Spin conditions in density-matrix bounds: ScP, (6e, 9o)

The bond length is set to 2.29 Å. H is the Coulomb Hamiltonian of 6 electrons in the 9 natural orbitals of a CASSCF/cc-pVDZ solution, averaged equally over ³B₂ and ¹A₁, with 15 inner orbitals (9 a₁, 3 b₁, 3 b₂) kept full. This finite model is defined by its integrals in double precision, and its lower bounds say nothing about the continuum.

Orbitals (C2v labels; main atomic weights; outer means beyond the valence shells):
1 (b₁): π; P 3p 71%, Sc 3d 26%
2 (a₁): σ; P 3p 64%, Sc 4s 21%
3 (b₂): π; P 3p 73%, Sc 3d 24%
4 (a₁): σ*; Sc 4s 65%, Sc 3d 15%
5 (b₁): π*; Sc 3d 66%, P 3p 28%
6 (b₂): π*; Sc 3d 67%, P 3p 26%
7 (a₁): σ*; Sc 3d 63%, P 3p 23%
8 (a₁), 9 (a₂): outer P dδ

The determinant Φ with occupations |221100000⟩ and unpaired spins up lies at −1100.4092 hartree. E is H's lowest triplet eigenvalue, in millihartree (mEh) from there, and −E will be called the correlation energy. How much does each way of imposing the spin tighten the lower bound, and can the bounds order the triplet and the singlet of this H?

Energy bounds are rounded outwards (lower ones down, upper ones up). The gaps and percentages that follow come from the printed numbers.

⟨H⟩ is linear in the one- and two-electron density matrices (the moments), so its minimum under conditions that every state obeys is a lower bound, here certified in interval arithmetic. The minimizing moments are called the optimum. With annihilators a, occupations n = a†a and their total N, ⟨B†B⟩ ≥ 0 for any linear combination B of monomials aa (D), a†a† (Q) or a†a (G). For aaa (T1) or a†aa (T2), the three-electron terms cancel in ⟨B†B + BB†⟩ ≥ 0. T2′ is ⟨B†B + CC†⟩ ≥ 0, where C is of type a†aa and B adds single annihilators to it.

Full CI (858 ³B₂ functions) gives a state Ψ with the leading weights |221100000⟩ 0.815, |211200000⟩ 0.067, |111110100⟩ 0.021, |021120000⟩ 0.014, |120111000⟩ 0.010, |210101100⟩ 0.0090 and occupations 1.901, 1.853, 0.964, 1.054, 0.090, 0.038, 0.087, 0.007, 0.006. Another triplet lies only about 3.8 mEh higher, so an optimum may resemble a mixture of states more than Ψ. Ψ proves E ≤ −94.553 and is numerically exact, so a lower bound's gap to that is its own slack. The lowest singlet (¹A₁, led by |222000000⟩ 0.740, |202200000⟩ 0.059) is at most −111.806, the lowest quintet (⁵A₁, led by |211101000⟩ 0.475, |112110000⟩ 0.429) is at most 1.4 and the lowest septet (⁷A₁, led by |111111000⟩ 0.884, |101111100⟩ 0.063) is at most 154.7.

With only ⟨X(N − 6)⟩ = 0, for X = 1 or a†a, every spin is admitted, so the singlet caps the bound at −111.806. ⟨X(S_z − 1)⟩ = 0 admits every S ≥ 1. ⟨S²⟩ = 2 on spin-averaged moments admits mixtures, such as 2/3 singlet and 1/3 quintet (2/3×0 + 1/3×6 = 2). Those trial states give 2/3×(−111.806) + 1/3×1.4 ≈ −74.1, which is above E, so this mixture does no harm. One can also fix ⟨S²⟩ together with any S_z of the triplet. In the top component, S_z = 1, which is Ψ's and has 4 ↑ and 2 ↓ electrons, ⟨S₋S₊⟩ = 2 − 1×2 = 0, so ⟨XS₊⟩ = 0 as well.

Lower bounds on E, with gaps over the correlation energy (– was not run):
imposed | moments | DQG | DQG+T1 | DQG+T1+T2′ | seconds | ⟨S²⟩ at DQG
no spin | 498 | −128.0 (35%) | −124.3 (31%) | −114.31 (21%) | 0.3/0.6/4.8 | 0.31
S², averaged | 498 | −120.6 (28%) | −112.87 (19%) | −102.63 (8.5%) | 0.2/0.6/3.8 | 2.00
S_z = 1 alone | 1,279 | −106.82 (13%) | −103.12 (9.1%) | – | 1.6/3.3 | 2.20
S², S_z = 0 | 1,279 | −120.4 (27%) | −111.68 (18%) | – | 1.7/3.2 | 2.00
S², S_z = 1, S₊ | 1,279 | −104.81 (11%) | −102.81 (8.7%) | −95.691 (1.2%) | 1.7/3.6/27 | 2.00

The top component closes 61% of the averaged DQG gap. In a true triplet, the projection theorem gives that component's n↑, n↓ = n/2 ± 1/2 ⟨s·S⟩ for an orbital with occupation n and spin s. At the DQG optima (uncertified):
orbital | n↑, n↓ in Ψ | top component | averaged n | averaged ⟨s·S⟩ | implied n↑, n↓
1 | 0.954, 0.946 | 0.949, 0.673 | 1.650 | 0.340 | 0.995, 0.655
2 | 0.968, 0.885 | 0.960, 0.847 | 1.745 | 0.172 | 0.959, 0.787
3 | 0.958, 0.006 | 0.952, 0.298 | 1.448 | 0.566 | 1.007, 0.441
4 | 0.980, 0.074 | 0.960, 0.077 | 0.799 | 0.777 | 0.788, 0.011
5 | 0.045, 0.045 | 0.057, 0.040 | 0.129 | 0.068 | 0.099, 0.031
6 | 0.036, 0.002 | 0.050, 0.019 | 0.108 | 0.055 | 0.082, 0.027
7 | 0.050, 0.036 | 0.058, 0.039 | 0.098 | 0.030 | 0.064, 0.034
8 | 0.005, 0.003 | 0.007, 0.004 | 0.012 | −0.004 | 0.004, 0.008
9 | 0.004, 0.002 | 0.007, 0.004 | 0.012 | −0.003 | 0.005, 0.008
No triplet has n₃↑ = 1.007.

With S_z = 1 alone, the DQG optimum breaks ⟨XS₊⟩ = 0 for X = a†₃↓a₃↑.
term of XS₊ | Ψ | that optimum
a†₁↑a†₃↓a₃↑a₁↓ | −0.001 | 0.027
a†₂↑a†₃↓a₃↑a₂↓ | 0.001 | 0.018
n₃↓ − n₃↑n₃↓ | 0.005 | 0.044
a†₃↓a†₄↑a₄↓a₃↑ | −0.002 | 0.000
a†₃↓a†₅↑a₅↓a₃↑ | −0.001 | 0.004
a†₃↓a†₆↑a₆↓a₃↑ | 0.000 | −0.006
a†₃↓a†₇↑a₇↓a₃↑ | −0.002 | 0.002
a†₃↓a†₈↑a₈↓a₃↑ | 0.000 | −0.002
a†₃↓a†₉↑a₉↓a₃↑ | 0.000 | −0.002
sum | 0.000 | 0.085

Even in the top component, the DQG optimum violates T1, for example on orbitals 1 [π] and 5 [π*]. For B = a₅↑a₁↓a₁↑ (braces are anticommutators), {B†, B} = n₁↑n₁↓n₅↑ + (1−n₁↑)(1−n₁↓)(1−n₅↑) = 1 − n₁↑ − n₁↓ − n₅↑ + n₁↑n₁↓ + n₁↑n₅↑ + n₁↓n₅↑ has the mean 0.004 in Ψ, but −0.006 in that optimum. Alone, this inequality gives E ≥ −104.76, closing 0.5% of the gap.

There too, the DQG optimum violates T2, for example on orbitals 1, 3 [π] and 5 [π*]. Take B₁ = a†₃↓a₁↓a₁↑ and B₂ = a†₃↑a₅↑a₁↑.
rounded mean of | Ψ | DQG
{B₁†, B₁} = n₁↑n₁↓(1−n₃↓) + (1−n₁↑)(1−n₁↓)n₃↓ = n₃↓ + n₁↑n₁↓ − n₁↑n₃↓ − n₁↓n₃↓ | 0.922 | 0.638
{B₂†, B₂} = n₁↑(1−n₃↑)n₅↑ + (1−n₁↑)n₃↑(1−n₅↑) | 0.008 | 0.000
{B₁†, B₂} = [n₁↑ + (1−n₁↑)]a†₁↓a†₃↑a₅↑a₃↓ = a†₁↓a†₃↑a₅↑a₃↓ | 0.052 | 0.064
In the last column B₂ has a mean square of about zero, which by Cauchy–Schwarz leaves no room for such a cross term. For B = B₁ − 7B₂, ⟨B†B + BB†⟩ = 0.638 + 49×0.000 − 14×0.064 = −0.258, against 0.586 in Ψ. Alone, this 2×2 block gives E ≥ −104.74, closing 0.7% of the gap.

With averaged moments, the DQG optimum violates T1, for example on orbitals 3 [π] and 6 [π*]. For B = a₆↑a₃↓a₃↑, {B†, B} = n₃↑n₃↓n₆↑ + (1−n₃↑)(1−n₃↓)(1−n₆↑) = 1 − n₃↑ − n₃↓ − n₆↑ + n₃↑n₃↓ + n₃↑n₆↑ + n₃↓n₆↑ has the mean 0.021 in the averaged Ψ, but −0.020 in that optimum.

The singlet is bounded with averaged moments and ⟨S²⟩ = 0. With the top component's bounds and the two trial energies, that encloses its height above the triplet.
conditions | singlet ≥ | at least | at most
DQG | −126.67 | −126.67 − (−94.553) = −32.117 | −111.806 − (−104.81) = −6.996
DQG+T1 | −123.49 | −123.49 − (−94.553) = −28.937 | −111.806 − (−102.81) = −8.996
DQG+T1+T2′ | −113.94 | −113.94 − (−94.553) = −19.387 | −111.806 − (−95.691) = −16.115
DQG proves that the singlet is the lower of the two in these orbitals, and the last rung pins the splitting to a width of 3.272, or 19% of the trial energies' difference.